Quenched free energy of a disordered Widom–Rowlinson chain

Two species share an infinite chain, one particle to a site, and unlike ones may not be neighbours. A step adds a site, with weight u or v for a particle of the first or second species, or w if it is empty. Steps are independently of type A with (u, v, w) = (1, 1, 5), B with (u, v, w) = (5, 1, 1) or C with (u, v, w) = (1, 5, 1), with probabilities 1/2, 1/4 and 1/4. Bound γ = lim ⟨ln Z⟩/N = −βf per step.

Bounds are rounded outwards (lower ones down, upper ones up), and the gaps between them come from the printed numbers.

The state is the last site: empty, first or second species. From the old state (row) to the new (column), the transfer matrices are A = [5 1 1; 5 1 0; 5 0 1], B = [1 5 1; 1 5 0; 1 0 1] and C = [1 1 5; 1 1 0; 1 0 5].

By Jensen, averaging Z itself bounds γ from above: (1/2)A + (1/4)B + (1/4)C = [3 2 2; 3 2 0; 3 0 2] has the characteristic polynomial λ³ − 7λ² + 4λ + 12 and top eigenvalue 6, so γ ≤ 1.7918. Multiplying each type's matrix by some c > 0 only adds ⟨ln c⟩ to γ, but can improve this annealed bound (Morita). Annealing shifts the types' frequencies to 7/12, 5/24 and 5/24, and c = (2, 3, 3) counters that. It gives [13 11 11; 13 11 0; 13 0 11]/2, with eigenvalue (12 + √287)/2 ≈ 14.4705, and subtracting (1/2) ln 2 + (1/4) ln 3 + (1/4) ln 3 leaves γ ≤ 1.7763. Such weights on runs of 2 and 3 steps give 1.76887 and 1.76808. From below, ln Z is convex in the entries' logarithms, so each entry may be replaced by its geometric mean: [2.2361 1.4953 1.4953; 2.2361 1.4953 0; 2.2361 0 1.4953] has eigenvalue 4.4781, and γ ≥ 1.4991.

End the product of matrices with the column e = (1, 1, 1), which doesn't change γ. A step M after the k steps W multiplies Z by a weighted mean of the ratios of WMe's components to We's, whatever came earlier. So the mean logarithms of the least and greatest ratio bound γ.
k = 0: Ae = (7, 6, 6): 6 to 7; Be = (7, 6, 2): 2 to 7; Ce = (7, 2, 6): 2 to 7. So (1/2) ln 6 + (1/2) ln 2 ≤ γ ≤ ln 7, or 1.242 ≤ γ ≤ 1.946.
k = 1: AAe = (47, 41, 41): 47/7 to 41/6; ABe = (43, 41, 37): 43/7 to 41/6; ACe = (43, 37, 41): 43/7 to 41/6; BAe = (43, 37, 13): 43/7 to 13/2; BBe = (39, 37, 9): 9/2 to 37/6; BCe = (23, 17, 13): 17/6 to 13/2; CAe = (43, 13, 37): 43/7 to 13/2; CBe = (23, 13, 17): 17/6 to 13/2; CCe = (39, 9, 37): 9/2 to 37/6. So 1.701 ≤ γ ≤ 1.891.
k = 2: AAAe = (317, 276, 276): 276/41 to 317/47; AABe = (293, 256, 252): 252/41 to 256/41; AACe = (293, 252, 256): 252/41 to 256/41; ABAe = (265, 252, 228): 252/41 to 265/43; ABBe = (241, 232, 204): 204/37 to 232/41; ABCe = (145, 132, 128): 132/41 to 128/37; ACAe = (265, 228, 252): 252/41 to 265/43; ACBe = (145, 128, 132): 132/41 to 128/37; ACCe = (241, 204, 232): 204/37 to 232/41; BAAe = (293, 252, 88): 88/13 to 293/43; BABe = (285, 248, 80): 80/13 to 248/37; BACe = (269, 228, 84): 228/37 to 84/13; BBAe = (241, 228, 56): 228/37 to 56/9; BBBe = (233, 224, 48): 16/3 to 224/37; BBCe = (121, 108, 36): 108/37 to 4; BCAe = (145, 108, 80): 80/13 to 108/17; BCBe = (105, 88, 40): 40/13 to 88/17; BCCe = (121, 84, 76): 84/17 to 76/13; CAAe = (293, 88, 252): 88/13 to 293/43; CABe = (269, 84, 228): 228/37 to 84/13; CACe = (285, 80, 248): 80/13 to 248/37; CBAe = (145, 80, 108): 80/13 to 108/17; CBBe = (121, 76, 84): 84/17 to 76/13; CBCe = (105, 40, 88): 40/13 to 88/17; CCAe = (241, 56, 228): 228/37 to 56/9; CCBe = (121, 36, 108): 108/37 to 4; CCCe = (233, 48, 224): 16/3 to 224/37. So 1.736 ≤ γ ≤ 1.793.

Gaps are relative to the plain annealed bound's excess over the last row's midpoint, 0.0238.
k | sequences | γ ≥ | γ ≤ | gap | time
2 | 27 | 1.736 | 1.793 | 239% | <0.01 s
3 | 81 | 1.759 | 1.777 | 76% | <0.01 s
4 | 243 | 1.7653 | 1.7705 | 22% | <0.01 s
5 | 729 | 1.7671 | 1.7688 | 7.1% | <0.01 s
6 | 2,187 | 1.76771 | 1.76819 | 2.0% | 0.01 s
7 | 6,561 | 1.76787 | 1.76803 | 0.67% | 0.04 s
8 | 19,683 | 1.767928 | 1.767973 | 0.19% | 0.1 s
10 | 177,147 | 1.7679481 | 1.7679523 | 0.018% | 1 s

The periodic chain ABCA = [725 80 108; 660 77 96; 640 68 97] grows at 1.6987 per step, below γ. Long pure stretches, with eigenvalues 3 + √14, 6.0340 and 6.0340, give 1.8529, above γ.